The best order of 7 unequal screened charges in a linear harmonic trap

7 classical particles move on the x axis: 2 of kind A (charge q = 2, trap energy 0.5x²), 3 of kind B (charge q = 3, trap energy 0.5x²), 1 of kind C (charge q = 3, trap energy x²) and 1 of kind D (charge q = 4, trap energy 0.5x²). A pair at distance r adds qq′ exp(−r)/r. Find the order in the ground state, and enclose its energy E₀.

Bounds, including the cost of other orders, are rounded outwards (lower ones down, upper ones up), and the closest rival's energy down and its slack up. Percentages come from the printed bounds.

Clusters first. Write each trap energy as kx²/2. The k total 8, so Lagrange's identity bounds the trap energy below by Σ_pairs kk′r²/16, and each pair can be minimized alone.
pair | number | energy | best r | minimum
AA | 1 | (1/16)r² + 4 exp(−r)/r | 2.231 | 0.5037
AB | 6 | (1/16)r² + 6 exp(−r)/r | 2.435 | 0.5864
AC | 2 | (1/8)r² + 6 exp(−r)/r | 2.092 | 0.9011
AD | 2 | (1/16)r² + 8 exp(−r)/r | 2.586 | 0.6510
BB | 3 | (1/16)r² + 9 exp(−r)/r | 2.649 | 0.6789
BC | 3 | (1/8)r² + 9 exp(−r)/r | 2.289 | 1.0535
BD | 3 | (1/16)r² + 12 exp(−r)/r | 2.806 | 0.7506
CD | 1 | (1/8)r² + 12 exp(−r)/r | 2.435 | 1.1728
So E₀ ≥ 15.74. The sum of a triple's three such pair energies has the minimum (certified as below) AAB 2.160 (×3), ACA 2.752 (×1), AAD 2.301 (×1), BAB 2.348 (×6), ACB 3.003 (×6), BAD 2.494 (×6), ACD 3.198 (×2), BBB 2.735 (×1), BCB 3.259 (×3), BBD 2.897 (×3), BCD 3.458 (×3). Each pair lies in 5 triples, and dividing the total by 5 gives E₀ ≥ 19.31. The 35 clusters of 4, divided by 10, give 23.11. The 21 clusters of 5, divided by 10, give 26.21.

In a fixed order each pair energy is convex in x′ − x, so it lies above its tangent at trial positions, a constant force qq′ e⁻ʳ(1 + r)/r². The particles then decouple. With G the net force on one from the others, minimizing kx²/2 − Gx gives E ≥ E_trial − Σ (kx − G)²/(2k) for that whole order. Take BBACABD at −3.41, −2.04, −1, −0.02, 0.96, 2.01, 3.51. For each later particle, a row gives the distance, the pair energy and the force on that particle.
B₁ | 1.37, 1.669, 2.888 | 2.41, 0.224, 0.316 | 3.39, 0.089, 0.116 | 4.37, 0.017, 0.021 | 5.42, 0.007, 0.009 | 6.92, 0.002, 0.002
B₂ | 1.04, 2.039, 4 | 2.02, 0.591, 0.884 | 3, 0.1, 0.133 | 4.05, 0.039, 0.048 | 5.55, 0.008, 0.01
A₃ | 0.98, 2.298, 4.643 | 1.96, 0.287, 0.434 | 3.01, 0.098, 0.131 | 4.51, 0.02, 0.024
C₄ | 0.98, 2.298, 4.643 | 2.03, 0.582, 0.869 | 3.53, 0.1, 0.128
A₅ | 1.05, 2, 3.904 | 2.55, 0.245, 0.341
B₆ | 1.5, 1.785, 2.975
particle | G | kx | slack
B₁ | −3.352 | −3.41 | 0.0017
B₂ | −2.187 | −2.04 | 0.011
A₃ | −0.916 | −1 | 0.0035
C₄ | 0.003 | −0.04 | 0.00046
A₅ | 0.986 | 0.96 | 0.00034
B₆ | 1.986 | 2.01 | 0.00029
D₇ | 3.48 | 3.51 | 0.00045
The rows' pair energies sum to 2.008 + 2.777 + 2.703 + 2.98 + 2.245 + 1.785, and the trap adds 17.036. The minimum for BBACABD is therefore in [31.516, 31.535].

trial for BBACABD | lower | upper | gap/E₀
equal spacing 1.2 from −3.6, matched to the equilibrium | 12 | 34 | 70%
equilibrium rounded to 0.1 | 30.4 | 31.6 | 3.8%
equilibrium rounded to 0.01 | 31.516 | 31.535 | 0.060%
equilibrium rounded to 0.001 | 31.533467 | 31.533515 | 0.00015%
Measured from the final upper bound, the cluster bounds leave 50%, 39%, 27% and 17%.

The closest rival, BBAACBD, taken at −3.46, −2.1, −1.07, −0.22, 0.74, 1.93, 3.44, has the unbalanced forces 0.041, −0.107, 0.119, 0.005, −0.105, 0.054, −0.005, so it can't go below its energy less its slack, 31.759 − 0.018 = 31.741. Certifying all 210 orders (up to reflection) at their equilibria, in interval arithmetic, took 0.4 s. The table has the lowest 14 and the highest two.
rank | order | spacings | E, at least
1 | BBACABD | 1.36, 1.05, 0.98, 0.98, 1.05, 1.50 | 31.533511
2 | BBAACBD | 1.35, 1.04, 0.85, 0.96, 1.19, 1.51 | 31.758
3 | BBCAABD | 1.37, 1.20, 0.96, 0.85, 1.03, 1.49 | 31.774
4 | BBACBAD | 1.36, 1.05, 0.98, 1.11, 1.03, 1.36 | 31.971
5 | BABCABD | 1.23, 1.03, 1.11, 0.98, 1.04, 1.49 | 31.993
6 | BBBCAAD | 1.35, 1.17, 1.11, 0.98, 0.91, 1.36 | 32.019
7 | BAACBBD | 1.23, 0.91, 0.98, 1.10, 1.17, 1.49 | 32.073
8 | BBCABAD | 1.37, 1.19, 0.96, 0.97, 1.02, 1.35 | 32.207
9 | BABACBD | 1.22, 1.02, 0.97, 0.96, 1.19, 1.51 | 32.213
10 | BBBACAD | 1.34, 1.16, 0.97, 0.95, 1.05, 1.38 | 32.272
11 | BBACADB | 1.36, 1.05, 0.98, 0.98, 1.15, 1.46 | 32.274
12 | BACABBD | 1.25, 1.05, 0.95, 0.97, 1.16, 1.48 | 32.342
13 | BBCBAAD | 1.37, 1.19, 1.08, 0.96, 0.90, 1.35 | 32.414
14 | BAABCBD | 1.22, 0.90, 0.96, 1.08, 1.19, 1.50 | 32.433
209 | AABBDBC | 1.02, 0.98, 1.06, 1.14, 1.16, 1.12 | 39.91
210 | AABDBBC | 1.02, 0.98, 1.15, 1.14, 1.07, 1.13 | 39.93
The first equilibrium's energy is at most 31.533512. So 31.533511 ≤ E₀ ≤ 31.533512, and the ground state is BBACABD. Any inequivalent order costs at least 0.22 more, about 0.70% of E₀.